Temple's bound for H₆⁵⁺ as a piece of the body-centred cubic lattice

Nuclei 1–6, each of charge 1, are fixed at (0,1,0), (1,0,1), (1,2,1), (2,1,0), (3,2,1) and (4,1,0), in units of 2/√3. An electron in ℝ³, at distances r₁, …, r₆ from them, has H = −½Δ − 1/r₁ − … − 1/r₆ in atomic units. We enclose its ground energy E from a trial function's mean ⟨H⟩ and variance σ².

Bounds are rounded outwards (lower ones down, upper ones up), and gaps come from the printed numbers. Each basis's ⟨H⟩ and Eckart's numerator are rounded up, and ρ and Eckart's denominator down.

The point group is C₁, and no two sites are equivalent. The distances, which the sums use unrounded, are
site | to 1 | to 2 | to 3 | to 4 | to 5 | to 6 | others' charge/distance, summed | ⟨H⟩ in its 1s orbital
1 | 0 | 2 | 2 | 2.31 | 3.83 | 4.62 | 1.91 | −2.34
2 | 2 | 0 | 2.31 | 2 | 3.27 | 3.83 | 2.00 | −2.43
3 | 2 | 2.31 | 0 | 2 | 2.31 | 3.83 | 2.13 | −2.54
4 | 2.31 | 2 | 2 | 0 | 2 | 2.31 | 2.37 | −2.76
5 | 3.83 | 3.27 | 2.31 | 2 | 0 | 2 | 2.00 | −2.43
6 | 4.62 | 3.83 | 3.83 | 2.31 | 2 | 0 | 1.67 | −2.13

If ρ is at most the next level, then ⟨(H−E)(H−ρ)⟩ ≥ 0, so E ≥ ⟨H⟩ − σ²/(ρ − ⟨H⟩) once ⟨H⟩ < ρ. Birman–Schwinger with N Sturmian shells on each of the 6 sites and a bounded tail certifies these floors under the first three levels:
N | lowest | second | third | time
2 | −3.77 | −3.65 | −3.55 | 30 ms
4 | −3.07 | −2.64 | −2.42 | 70 ms
6 | −3.03 | −2.54 | −2.32 | 0.3 s
8 | −3.017 | −2.524 | −2.297 | 3.7 s
So take ρ = −2.53.

As a first trial function u, add up
4e^(−1.2r₁²);
4e^(−1.2r₂²);
e^(−0.15r₃²) + 6e^(−1.2r₃²);
2e^(−0.15r₄²) + 10e^(−1.2r₄²);
4e^(−1.2r₅²);
−e^(−0.15r₆²) + 2e^(−1.2r₆²).
With T = −½Δ and V = T − H, normalized u has ⟨T⟩ = 0.662, ⟨V⟩ = 3.512, ‖Tu‖² = 1.555, 2⟨Tu,Vu⟩ = 6.314 and ⟨V²⟩ = 13.764. So ⟨H⟩ is in [−2.850, −2.849] and σ² = ‖Hu‖² − ⟨H⟩² ≈ 1.555 − 6.314 + 13.764 − 8.119, from unrounded integrals, is at most 0.887, which gives E ≥ −2.850 − 0.887/0.319 ≥ −5.64.

Now give each site Gaussians with exponents 0.03×2.5ʲ, j = 0–31 for s, 1–10 for p, 1–6 for d and 2–4 for f; the interval integrals take 15 s. Temple uses the Ritz vector, and Lehmann's bound is Temple's maximized over the basis, which grows in j or in angular momentum, whichever gives the smaller σ². The split is the percentage of σ² within 0.1 of a site, from 0.1 to 1, and beyond 1 (uncertified).
basis | size | ⟨H⟩ | σ² ≤ | split | Temple | Lehmann | its gap/(−E)
s, j≤3 | 24 | −2.922 | 0.567 | 32/51/17 | −4.37 | −4.29 | 45%
s, j≤6 | 42 | −2.968 | 0.361 | 63/22/15 | −3.80 | −3.71 | 25%
s, j≤10 | 66 | −2.970 | 0.149 | 35/29/36 | −3.31 | −3.27 | 10%
sp, j≤10 | 246 | −3.009 | 0.0557 | 86/8/6 | −3.13 | −3.12 | 3.7%
sp, j≤15 | 276 | −3.0094 | 0.0130 | 42/32/26 | −3.037 | −3.032 | 0.75%
spd, j≤15 | 456 | −3.0107 | 0.00569 | 91/5/4 | −3.023 | −3.022 | 0.38%
spd, j≤20 | 486 | −3.01074 | 0.00105 | 54/26/20 | −3.0130 | −3.0126 | 0.062%
spdf, j≤20 | 612 | −3.01078 | 0.000553 | 93/4/3 | −3.0120 | −3.0119 | 0.037%
spdf, j≤25 | 642 | −3.010780 | 9.89×10⁻⁵ | 62/20/18 | −3.01099 | −3.01095 | 0.0056%
spdf, j≤31 | 678 | −3.0107801 | 4.98×10⁻⁵ | 25/40/35 | −3.010884 | −3.010847 | 0.0022%
In the last row Temple's bound is 4.98×10⁻⁵/0.481 ≈ 0.00010 under ⟨H⟩, and beats the Sturmian floor −3.017.

Raising the top exponent from 2.7×10⁶ to 2.7×10⁸ divides σ² by 5.6 and lifts Temple's bound by 0.0010, while the unrounded ⟨H⟩ moves by less than 10⁻⁹. A missing cusp costs variance in proportion to (charge × ψ)² at the site. The best ψ has |ψ| = 0.19 at {1}, |ψ| = 0.24 at {2}, |ψ| = 0.32 at {3}, |ψ| = 0.48 at {4}, |ψ| = 0.20 at {5} and |ψ| = 0.077 at {6}, which, counting every site, predicts shares of 8%, 12%, 22%, 49%, 8% and 1%; within 0.1 of the sites, the row spdf, j≤20 has 8%, 12%, 21%, 49%, 9% and 1%.

Leaving out some of the 678 functions moves the two unrounded bounds as follows:
left out | ⟨H⟩ rises by | Lehmann falls by
j>10 | 6.3×10⁻⁶ | 0.097
exponents up to 0.075 | 8.9×10⁻⁸ | 1.1×10⁻⁶
p | 0.0010 | 0.018
d | 0.00071 | 0.0063
f | 3.6×10⁻⁵ | 0.00061
those on {1} | 0.0029 | 0.0057
those on {2} | 0.0042 | 0.012
those on {3} | 0.0075 | 0.036
those on {4} | 0.019 | 0.10
those on {5} | 0.0036 | 0.0049
those on {6} | 0.00059 | 0.0015

The second level's floor from N = 2, −3.65, is under E itself and can't serve as ρ. With ρ = −2.64 from N = 4, Temple's last gap would be 0.00013 in place of 0.00010. Lehmann's method with two levels under ρ = −2.3 gives E ≥ −3.010825. Its floor for the second level, with the second Ritz value, puts that level in [−2.51296, −2.51280], which is [0.49782, 0.49803] above E. By Eckart's inequality, at most (⟨H⟩ − E)/(ρ − E) ≤ 4.5×10⁻⁵/0.480 ≤ 9.4×10⁻⁵ of the last Ritz vector's squared norm lies outside the true state. Altogether −3.010825 ≤ E ≤ −3.0107801.